Euler–Rayleigh sums for a confined well on the line

(a) A particle on the line is kept in |x| < 1, with ∂ψ/∂n = −4ψ at |x| = 1. It has H = p² − λv, with ħ = 1 and v = |x|²(1 − |x|). Enclose the coupling λ₁ above which it has a negative level. Also bound the next such coupling λ₂ with the same symmetry.
(b) Enclose the coupling λ₁ above which it has a negative level among odd states. The rest is as in (a).

Bounds are rounded outwards (lower ones down, upper ones up). Gaps and percentages come from the rounded numbers as printed.

(a) The lowest state f is even, so work on 0 < x < 1. The wall sets f′(1) = −4f(1). The regular solution of −f″ = λvf is Σ(−λ)ᵏfₖ, with f₀ = 1, and each xⁿ in vfₖ puts xⁿ⁺²/((n + 1)(n + 2)) into fₖ₊₁. With cₖ = fₖ(1) + fₖ′(1)/4, Σ(−λ)ᵏcₖ is entire of order ½ and equals Π(1 − λ/λⱼ). Newton's identities give sₖ = Σλⱼ⁻ᵏ, and sₖ^(−1/k) < λ₁ < sₖ₋₁/sₖ.

Order 1:
  f₁ = x⁴/12 − x⁵/20
  c₁ = 1/6 − 9/80 = 13/240
  s₁ = c₁ = 13/240
so λ₁ ≥ 18.46.

Order 2:
  f₂ = x⁸/672 − x⁹/540 + x¹⁰/1800
  c₂ = 1/224 − 13/2160 + 7/3600 = 59/151200
  s₂ = c₁s₁ − 2c₂ = 169/57600 − 59/75600 = 521/241920
so λ₁ ≥ 21.548 and λ₁ ≤ 25.152.

Order 3:
  f₃ = x¹²/88704 − 101x¹³/4717440 + x¹⁴/75600 − x¹⁵/378000
  c₃ = 1/22176 − 1717/18869760 + 1/16800 − 19/1512000 = 5497/5189184000
  s₃ = c₁s₂ − c₂s₁ + 3c₃ = 6773/58060800 − 767/36288000 + 5497/1729728000 = 54629/553512960
so λ₁ ≥ 21.6388 and λ₁ ≤ 21.8208.

So 21.6388 ≤ λ₁ ≤ 21.8208, a gap of 0.84% of λ₁ itself. Numerically (uncertified) λ₁ ≈ 21.64393. On the same scale the lower bounds 18.4600, 21.5480 and 21.6388 miss it by 15%, 0.44% and 0.024%, and the upper bounds 25.1520 and 21.8208 by 16% and 0.82%.

Removing the first term from s₂, which works best, gives λ₂ ≥ (521/241920 − 1/21.8208²)^(−1/2) ≥ 136.8, against about 247.2 (uncertified).

(b) Writing ψ = xf(|x|) makes f a radial function in 3 dimensions, with ∇²f = f″ + 2f′/x and weight x². Below, x stands for |x|. The wall sets f′(1) = −5f(1). The regular solution of −∇²f = λvf is Σ(−λ)ᵏfₖ, with f₀ = 1, and each xⁿ in vfₖ puts xⁿ⁺²/((n + 2)(n + 3)) into fₖ₊₁. With cₖ = fₖ(1) + fₖ′(1)/5, Σ(−λ)ᵏcₖ is entire of order ½ and equals Π(1 − λ/λⱼ).

Order 1:
  f₁ = x⁴/20 − x⁵/30
  c₁ = 9/100 − 1/15 = 7/300
  s₁ = c₁ = 7/300
so λ₁ ≥ 42.8.

Order 2:
  f₂ = x⁸/1440 − x⁹/1080 + x¹⁰/3300
  c₂ = 13/7200 − 7/2700 + 1/1100 = 29/237600
  s₂ = c₁s₁ − 2c₂ = 49/90000 − 29/118800 = 223/742500
so λ₁ ≥ 57.7 and λ₁ ≤ 77.7.

Order 3:
  f₃ = x¹²/224640 − x¹³/112320 + 73x¹⁴/12474000 − x¹⁵/792000
  c₃ = 17/1123200 − 1/31200 + 1387/62370000 − 1/198000 = 1763/6486480000
  s₃ = c₁s₂ − c₂s₁ + 3c₃ = 1561/222750000 − 203/71280000 + 1763/2162160000 = 33617/6756750000
so λ₁ ≥ 58.576 and λ₁ ≤ 60.366.

So 58.576 ≤ λ₁ ≤ 60.366, a gap of 3.1% of λ₁ itself. Numerically (uncertified) λ₁ ≈ 58.6734. On the same scale the lower bounds 42.800, 57.700 and 58.576 miss it by 27%, 1.7% and 0.17%, and the upper bounds 77.700 and 60.366 by 32% and 2.9%.

Removing the first term from s₂, which works best, gives λ₂ ≥ (223/742500 − 1/60.366²)^(−1/2) ≥ 196.4, against about 351.9 (uncertified).